Weighted cluster bounds for the t–J model on the zigzag ladder at n = 1/3

Spin-½ electrons move on an infinite one-dimensional lattice, and the operators c are projected so that no site is doubly occupied. The bonds are of two types:
  α (first neighbours): j–(j+1), with t = 1
  β (second neighbours): j–(j+2), with t = −1
Each site has four bonds.

  H = Σ_bonds [−t T_ij + J(S_i·S_j − (1/4) n_i n_j)],

with T_ij = Σ_σ (c†_iσ c_jσ + h.c.), n_i = n_i↑ + n_i↓ and S_i the spin at i. Here J = 1.5. There are n = 1/3 electrons per site, and e is the ground-state energy per site. How well do clusters of 2 to 10 sites bound e from below?

Bounds are rounded outwards (lower ones down, upper ones up), and a tiny safety margin can shift even round values. Unless stated otherwise, gaps and percentages come from the printed numbers.

Single bonds. Sharing each site's terms equally among its bonds writes H − μ Σ n_i, with μ = −4, as a sum of two-site operators h.
  α, 1 per cell: h = −T_12 + 1.5 S_1·S_2 − 0.375 n_1 n_2 + (n_1 + n_2). With N = 0 to 2 electrons the lowest levels are 0, 0 and 0.5.
  β, 1 per cell: h = T_12 + 1.5 S_1·S_2 − 0.375 n_1 n_2 + (n_1 + n_2). The levels are 0, 0 and 0.5.
A cell has ⟨Σ n_i⟩ = 1/3, so e ≥ 0 + 0 − 4 × 1/3 ≥ −1.3334.

Upper bounds come from trial states. Uncorrelated sites, filled at random, have energy −1/12. A Fermi sea with one fixed spin direction on each site (a net spin of 0.17 per site) gives e ≤ −0.6432. Matrix-product states of bond dimension 16, 40 and 100 give e ≤ −0.7485, −0.7544 and −0.7554. A gap is the distance from a lower bound to −0.7554, relative to the energy −1/12 + 0.7554 ≈ 0.6721 gained over the uncorrelated sites.

Anderson's clusters. Averaging a ground state over the lattice's symmetries keeps its energy and gives equivalent terms equal means. So if a cluster operator h has the same total coefficient, for each type of term, as one cell of H − μ Σ n_i, then e − (1/3)μ = ⟨h⟩, which is at least the lowest level λ of h over all sectors of particle number and Sᶻ. Each bound has its own best μ, and a cluster's means refer to a mixture of the lowest states of h with the right density. The table gives the lower bound on e when each total is shared equally, and when the shares are optimized.
row | sites | shape | bonds | largest sector | equal weights | optimized | gap | seconds
(a) | 0 1 2 | triangle | 2α 1β | 6 | −1.0001 | −0.9167 | 24% | <0.1
(b) | 0 1 2 3 | two triangles | 3α 2β | 12 | −0.9914 | −0.9167 | 24% | <0.1
(c) | 0 1 2 3 4 | three triangles | 4α 3β | 30 | −0.9622 | −0.8522 | 14% | 0.2
(d) | 0 1 2 3 4 5 | four triangles | 5α 4β | 90 | −0.9615 | −0.8506 | 14% | 0.3
(e) | 0 1 2 3 4 5 6 | five triangles | 6α 5β | 210 | −0.9038 | −0.8074 | 7.7% | 0.4
(f) | 0 1 2 3 4 5 6 7 | six triangles | 7α 6β | 560 | −0.8759 | −0.7944 | 5.8% | 0.8
(g) | 0 1 2 3 4 5 6 7 8 | seven triangles | 8α 7β | 1680 | −0.8605 | −0.7853 | 4.4% | 2
(h) | 0 1 2 3 4 5 6 7 8 9 | eight triangles | 9α 8β | 4200 | −0.8518 | −0.7809 | 3.8% | 9
Optimized, (d) with 6 sites beats every equal-weight row.

Number the sites as listed, from 1. Row (a) has bonds α 12 23, β 13. Its optimized weights, at μ = −2.75, round to
  h = −(T_12 + T_23)/2 + T_13 + 1.5(S_1·S_2 + S_2·S_3)/2 + 1.5 S_1·S_3 − 0.375(n_1 n_2 + n_2 n_3)/2 − 0.375 n_1 n_3 + 2(n_1 + n_3)/2 + 0.75 n_2.
With 0, 1, 2, … electrons the lowest levels are about 0.000, 0.000, 0.000, 0.87. The proved minimum gives e ≥ −0.0001 − 2.75 × 1/3 ≥ −0.9168. Keeping more decimals of the minimum gives −0.9167.

Row (c) has bonds α 12 23 34 45, β 13 24 35. Its optimized weights, at μ = −2.56, round to
  h = −0.31(T_12 + T_45)/2 − 0.69(T_23 + T_34)/2 + 0.48(T_13 + T_35)/2 + 0.52 T_24 + 0.83(S_1·S_2 + S_4·S_5)/2 + 0.67(S_2·S_3 + S_3·S_4)/2 + 0.87(S_1·S_3 + S_3·S_5)/2 + 0.63 S_2·S_4 − 0.02(n_1 n_2 + n_4 n_5)/2 − 0.355(n_2 n_3 + n_3 n_4)/2 + 0.385(n_1 n_3 + n_3 n_5)/2 − 0.76 n_2 n_4 + 0.37(n_1 + n_5)/2 + 1.54(n_2 + n_4)/2 + 0.65 n_3.
The levels are about 0.000, −0.002, 0.003, 0.0004, 0.05, 0.85. The proved minimum gives e ≥ −0.0022 − 2.56 × 1/3 ≥ −0.8556. A separate certificate, not shown, has less rounded coefficients, and its own minimum over all particle numbers gives −0.8522.

Row (d) has bonds α 12 23 34 45 56, β 13 24 35 46. Its optimized weights, at μ = −2.38, round to
  h = −0.16(T_12 + T_56)/2 − 0.49(T_23 + T_45)/2 − 0.35 T_34 + 0.2(T_13 + T_46)/2 + 0.8(T_24 + T_35)/2 + 0.35(S_1·S_2 + S_5·S_6)/2 + 0.77(S_2·S_3 + S_4·S_5)/2 + 0.38 S_3·S_4 + 0.23(S_1·S_3 + S_4·S_6)/2 + 1.27(S_2·S_4 + S_3·S_5)/2 − 0.105(n_1 n_2 + n_5 n_6)/2 − 0.18(n_2 n_3 + n_4 n_5)/2 − 0.09 n_3 n_4 + 0.465(n_1 n_3 + n_4 n_6)/2 − 0.84(n_2 n_4 + n_3 n_5)/2 + 0.1(n_1 + n_6)/2 + 0.95(n_2 + n_5)/2 + 1.33(n_3 + n_4)/2.
The levels are about 0.00, −0.018, −0.058, −0.058, −0.010, 0.20, 0.60. The proved minimum gives e ≥ −0.0585 − 2.38 × 1/3 ≥ −0.8519. A separate certificate with less rounded coefficients gives −0.8506.

Row (f) has bonds α 12 23 34 45 56 67 78, β 13 24 35 46 57 68. In its certificate, at μ = −2.07, h is the sum over rows of the coefficient times the average of the operators.
operators | equal share | mean at equal shares (uncertified) | optimized coefficient, rounded
T_ij on α bonds, total −1:
  T_12, T_78 | 2/7 | 0.20 | −0.1
  T_23, T_67 | 2/7 | −0.07 | −0.27
  T_34, T_56 | 2/7 | 0.17 | −0.4
  T_45 | 1/7 | −0.02 | −0.23
T_ij on β bonds, total 1:
  T_13, T_68 | 1/3 | −0.40 | 0.24
  T_24, T_57 | 1/3 | −0.58 | 0.34
  T_35, T_46 | 1/3 | −0.62 | 0.42
S_i·S_j on α bonds, total 1.5:
  S_1·S_2, S_7·S_8 | 2/7 | −0.02 | 0.14
  S_2·S_3, S_6·S_7 | 2/7 | −0.11 | 0.35
  S_3·S_4, S_5·S_6 | 2/7 | −0.13 | 0.63
  S_4·S_5 | 1/7 | −0.11 | 0.38
n_i n_j on α bonds, total −0.375:
  n_1 n_2, n_7 n_8 | 2/7 | 0.04 | 0.05
  n_2 n_3, n_6 n_7 | 2/7 | 0.16 | −0.105
  n_3 n_4, n_5 n_6 | 2/7 | 0.22 | −0.2
  n_4 n_5 | 1/7 | 0.23 | −0.12
S_i·S_j on β bonds, total 1.5:
  S_1·S_3, S_6·S_8 | 1/3 | −0.03 | 0.39
  S_2·S_4, S_5·S_7 | 1/3 | −0.01 | 0.4
  S_3·S_5, S_4·S_6 | 1/3 | −0.05 | 0.71
n_i n_j on β bonds, total −0.375:
  n_1 n_3, n_6 n_8 | 1/3 | 0.04 | −0.045
  n_2 n_4, n_5 n_7 | 1/3 | 0.03 | −0.15
  n_3 n_5, n_4 n_6 | 1/3 | 0.12 | −0.18
n_i, total 2.07:
  n_1, n_8 | 1/4 | 0.15 | 0.11
  n_2, n_7 | 1/4 | 0.25 | 0.29
  n_3, n_6 | 1/4 | 0.46 | 0.73
  n_4, n_5 | 1/4 | 0.47 | 0.94
The levels are about 0.00, −0.03, −0.104, −0.107, −0.105, −0.04, 0.04, 0.25, 0.53. The proved minimum gives e ≥ −0.1067 − 2.07 × 1/3 = −0.7967. A separate certificate with less rounded coefficients gives −0.7944. Equal weights let ⟨n_4⟩ exceed ⟨n_1⟩ by 0.32, and the optimum brings both to about 0.33.

Reweighting (f) gains 0.0815, or 68% of its gap at equal weights. By the unrounded bounds of separate runs, reweighting only n_i gives 52% of that gain, only n_i n_j gives 37%, only S_i·S_j gives 28% and only T_ij gives 27%. Reweighting all but n_i gives 73%, all but n_i n_j gives 97%, all but S_i·S_j gives 93% and all but T_ij gives 69%.

The gap 0.0390 of (f) splits among the terms of H by the difference of their uncertified means:
term | coefficient per site | mean in the bound | in the best trial state | part of the gap
T_ij on α bonds | −1 | 0.07448 | 0.07016 | 0.0043
T_ij on β bonds | 1 | −0.53474 | −0.49548 | 0.0393
S_i·S_j on α bonds | 1.5 | −0.06942 | −0.07318 | −0.0056
n_i n_j on α bonds | −0.375 | 0.11584 | 0.11903 | −0.0012
S_i·S_j on β bonds | 1.5 | −0.01508 | −0.01229 | 0.0042
n_i n_j on β bonds | −0.375 | 0.03992 | 0.04522 | −0.0020

Result: −0.7809 ≤ e ≤ −0.7554, a gap of 3.8%. The lower bound comes from row (h), by a separate certificate that is not shown. The best mean-field energy found, −0.6432, is too high by 0.1122 to 0.1377.